A sum of squares for the transverse-field Ising model on a graph of seven sites and twelve bonds

Each site has a spin ½ with Pauli matrices X, Y, Z, and a string is a product of these. Enclose the lowest eigenvalue E₀ of
  (a) H = 2Z₁Z₂ + 2Z₁Z₃ + 2Z₂Z₄ + 2Z₂Z₅ + 2Z₂Z₆ + 2Z₂Z₇ + 2Z₃Z₄ + 2Z₃Z₅ + 2Z₃Z₆ + 2Z₃Z₇ + 2Z₄Z₅ + 2Z₆Z₇ − 5X₁ − 5X₂ − 5X₃ − 5X₄ − 5X₅ − 5X₆ − 5X₇
  (b) H = −Z₁Z₂ − Z₁Z₃ + 2Z₂Z₄ + 2Z₂Z₅ + 2Z₂Z₆ + 2Z₂Z₇ + 2Z₃Z₄ + 2Z₃Z₅ + 2Z₃Z₆ + 2Z₃Z₇ − 2Z₄Z₅ − 2Z₆Z₇ − X₁ − 4X₂ − 4X₃ − X₄ − X₅ − X₆ − X₇

Bounds are rounded outwards (lower ones down, upper ones up). Unless stated otherwise, percentages come from the rounded numbers as printed.

(a) Giving each term its own lowest eigenvalue, E₀ ≥ −59. The aim is to write the energy as a constant plus squares A†A, whose means cannot be negative. H is unchanged by the site permutations (4 6 5 7), (2 3) and (4 5). Average the ground state over the group that these generate, and write ≃ between operators that then have equal means. Then H ≃ 4Z₁Z₂ + 16Z₂Z₄ + 4Z₄Z₅ − 5X₁ − 10X₂ − 20X₄. In A†A, two strings with real coefficients leave a cross term only if they commute, and a relative factor i reverses that. Take
  A₁ = 6 − 6X₅ + iZ₂Y₅ + 2iZ₃Y₅ + iZ₄Y₅
    A₁†A₁ = 78 − 72X₅ + 12Z₂Z₅ + 24Z₃Z₅ + 12Z₄Z₅ + 4Z₂Z₃ + 2Z₂Z₄ + 4Z₃Z₄ ≃ 78 − 72X₄ + 42Z₂Z₄ + 12Z₄Z₅ + 4Z₂Z₃
  A₂ = 10Z₁ + 4Z₂ + Z₃ − Z₇ − 9iY₁
    A₂†A₂ = 199 + 80Z₁Z₂ + 20Z₁Z₃ − 20Z₁Z₇ − 180X₁ + 8Z₂Z₃ − 8Z₂Z₇ − 2Z₃Z₇ ≃ 199 + 100Z₁Z₂ − 20Z₁Z₄ − 180X₁ + 8Z₂Z₃ − 10Z₂Z₄
  A₃ = Z₁ + 8Z₂ − Z₃ + 2Z₆ + 2Z₇ − 7iY₂
    A₃†A₃ = 123 + 16Z₁Z₂ − 2Z₁Z₃ + 4Z₁Z₆ + 4Z₁Z₇ − 16Z₂Z₃ + 32Z₂Z₆ + 32Z₂Z₇ − 112X₂ − 4Z₃Z₆ − 4Z₃Z₇ + 8Z₆Z₇ ≃ 123 + 14Z₁Z₂ + 8Z₁Z₄ − 16Z₂Z₃ + 56Z₂Z₄ − 112X₂ + 8Z₄Z₅
Let W = 10A₁†A₁ + A₂†A₂ + 3A₃†A₃, and compare it with the energy term by term:
operator | coefficient in W | in 36H
Z₁Z₂ | 100 + 3·14 = 142 | 144
Z₂Z₄ | 10·42 − 10 + 3·56 = 578 | 576
Z₄Z₅ | 10·12 + 3·8 = 144 | 144
X₁ | −180 | −180
X₂ | 3·(−112) = −336 | −360
X₄ | 10·(−72) = −720 | −720
Z₂Z₃ | 10·4 + 8 + 3·(−16) = 0 | 0
Z₁Z₄ | −20 + 3·8 = 4 | 0
1 | 10·78 + 199 + 3·123 = 1348 | 0
So 36H ≃ W − 1348 + 2Z₁Z₂ − 2Z₂Z₄ − 24X₂ − 4Z₁Z₄. As ⟨W⟩ ≥ 0 and no string's mean exceeds 1 in size, E₀ ≥ (−1348 − 2 − 2 − 24 − 4)/36 = −115/3 ≥ −38.3334.

For an upper bound, take these blocks side by side (unnormalized, with Z = 1 on ↑):
  2|↑↑⟩ + 2|↑↓⟩ + 3|↓↑⟩ + 2|↓↓⟩ on sites 1 and 3, with ⟨X₁⟩ = ⟨X₃⟩ = 20/21, ⟨Z₁⟩ = ⟨Z₁Z₃⟩ = −5/21, ⟨Z₃⟩ = 5/21
  3|↑↑↑⟩ + 5|↑↑↓⟩ + 5|↑↓↑⟩ + 5|↑↓↓⟩ + 3|↓↑↑⟩ + 4|↓↑↓⟩ + 4|↓↓↑⟩ + 3|↓↓↓⟩ on sites 2, 6 and 7, with ⟨X₂⟩ = ⟨X₆⟩ = ⟨X₇⟩ = 64/67, ⟨Z₂⟩ = 17/67, ⟨Z₆⟩ = ⟨Z₇⟩ = ⟨Z₂Z₆⟩ = ⟨Z₂Z₇⟩ = −8/67, ⟨Z₆Z₇⟩ = −15/67
  2|↑↑⟩ + 3|↑↓⟩ + 3|↓↑⟩ + 3|↓↓⟩ on sites 4 and 5, with ⟨X₄⟩ = ⟨X₅⟩ = 30/31, ⟨Z₄⟩ = ⟨Z₅⟩ = ⟨Z₄Z₅⟩ = −5/31
A term's mean is the product of its parts' means in the blocks. This gives ⟨H⟩ = 2·(−5/21)·(17/67) + 2·(−5/21) + 2·(17/67)·(−5/31) + 2·(17/67)·(−5/31) + 2·(−8/67) + 2·(−8/67) + 2·(5/21)·(−5/31) + 2·(5/21)·(−5/31) + 2·(5/21)·(−8/67) + 2·(5/21)·(−8/67) + 2·(−5/31) + 2·(−15/67) − 5·(20/21) − 5·(64/67) − 5·(20/21) − 5·(30/31) − 5·(30/31) − 5·(64/67) − 5·(64/67) ≤ −35.8055.

Hence −38.3334 ≤ E₀ ≤ −35.8055, a gap of 7.1% of the trial energy's depth below the spectrum's mean (at 0). Numerically (uncertified) E₀ ≈ −37.2883, so the upper bound has 59% of the slack. Of the unrounded lower bound's slack in the ground state, in shares rounded to add up, the squares in turn hold 24%, 14%, 35%, and the leftover terms 27%.

(b) Term by term, E₀ ≥ −35. Average as before. Then H ≃ −2Z₁Z₂ + 16Z₂Z₄ − 4Z₄Z₅ − X₁ − 8X₂ − 4X₄. Take
  A₁ = 6 + 4Z₃Z₆ − Z₆Z₇ − 2X₃ − X₆
    A₁² = 58 + 48Z₃Z₆ − 12Z₆Z₇ − 24X₃ − 12X₆ − 8Z₃Z₇ + 4X₃Z₆Z₇ + 4X₃X₆ ≃ 58 + 40Z₂Z₄ − 12Z₄Z₅ − 24X₂ − 12X₄ + 4X₂Z₄Z₅ + 4X₂X₄
  A₂ = 4Z₃Z₆ − 3iY₃Z₇ + 4iZ₃Y₇ + 3iZ₆Y₇ + 3Z₅Z₆
    A₂†A₂ = 59 − 24X₃Z₆Z₇ + 24Z₃Z₅ − 24X₃X₇ + 24Z₃Z₆ ≃ 59 − 24X₂Z₄Z₅ + 48Z₂Z₄ − 24X₂X₄
  A₃ = 2Z₁ − Z₂ − Z₃ − iY₁
    A₃†A₃ = 7 − 4Z₁Z₂ − 4Z₁Z₃ − 4X₁ + 2Z₂Z₃ ≃ 7 − 8Z₁Z₂ − 4X₁ + 2Z₂Z₃
Let W = 12A₁² + 2A₂†A₂ + 9A₃†A₃:
operator | in W | in 36H
Z₁Z₂ | 9·(−8) = −72 | −72
Z₂Z₄ | 12·40 + 2·48 = 576 | 576
Z₄Z₅ | 12·(−12) = −144 | −144
X₁ | 9·(−4) = −36 | −36
X₂ | 12·(−24) = −288 | −288
X₄ | 12·(−12) = −144 | −144
X₂Z₄Z₅ | 12·4 + 2·(−24) = 0 | 0
X₂X₄ | 12·4 + 2·(−24) = 0 | 0
Z₂Z₃ | 9·2 = 18 | 0
1 | 12·58 + 2·59 + 9·7 = 877 | 0
So 36H ≃ W − 877 − 18Z₂Z₃. Thus E₀ ≥ (−877 − 18)/36 = −895/36 ≥ −24.8612.

For an upper bound, take these blocks side by side:
  |↑⟩ + 4|↓⟩ on site 1, with ⟨X₁⟩ = 8/17, ⟨Z₁⟩ = −15/17
  |↑↑⟩ + 4|↓↑⟩ on sites 2 and 7, with ⟨X₂⟩ = 8/17, ⟨Z₂⟩ = ⟨Z₂Z₇⟩ = −15/17, ⟨X₇⟩ = 0, ⟨Z₇⟩ = 1
  |↑↑⟩ + 5|↓↑⟩ on sites 3 and 6, with ⟨X₃⟩ = 5/13, ⟨Z₃⟩ = ⟨Z₃Z₆⟩ = −12/13, ⟨X₆⟩ = 0, ⟨Z₆⟩ = 1
  7|↑↑⟩ + |↑↓⟩ + |↓↑⟩ on sites 4 and 5, with ⟨X₄⟩ = ⟨X₅⟩ = 14/51, ⟨Z₄⟩ = ⟨Z₅⟩ = 49/51, ⟨Z₄Z₅⟩ = 47/51
This gives ⟨H⟩ = −(−15/17)·(−15/17) − (−15/17)·(−12/13) + 2·(−15/17)·(49/51) + 2·(−15/17)·(49/51) + 2·(−15/17) + 2·(−15/17) + 2·(−12/13)·(49/51) + 2·(−12/13)·(49/51) + 2·(−12/13) + 2·(−12/13) − 2·(47/51) − 2 − 8/17 − 4·(8/17) − 4·(5/13) − 14/51 − 14/51 ≤ −24.0368.

Hence −24.8612 ≤ E₀ ≤ −24.0368, a gap of 3.4% of the trial energy's depth below the spectrum's mean (at 0). Numerically E₀ ≈ −24.3219, so the lower bound has 65% of the slack. The squares hold 24%, 45%, 15%, and the leftover terms 16%.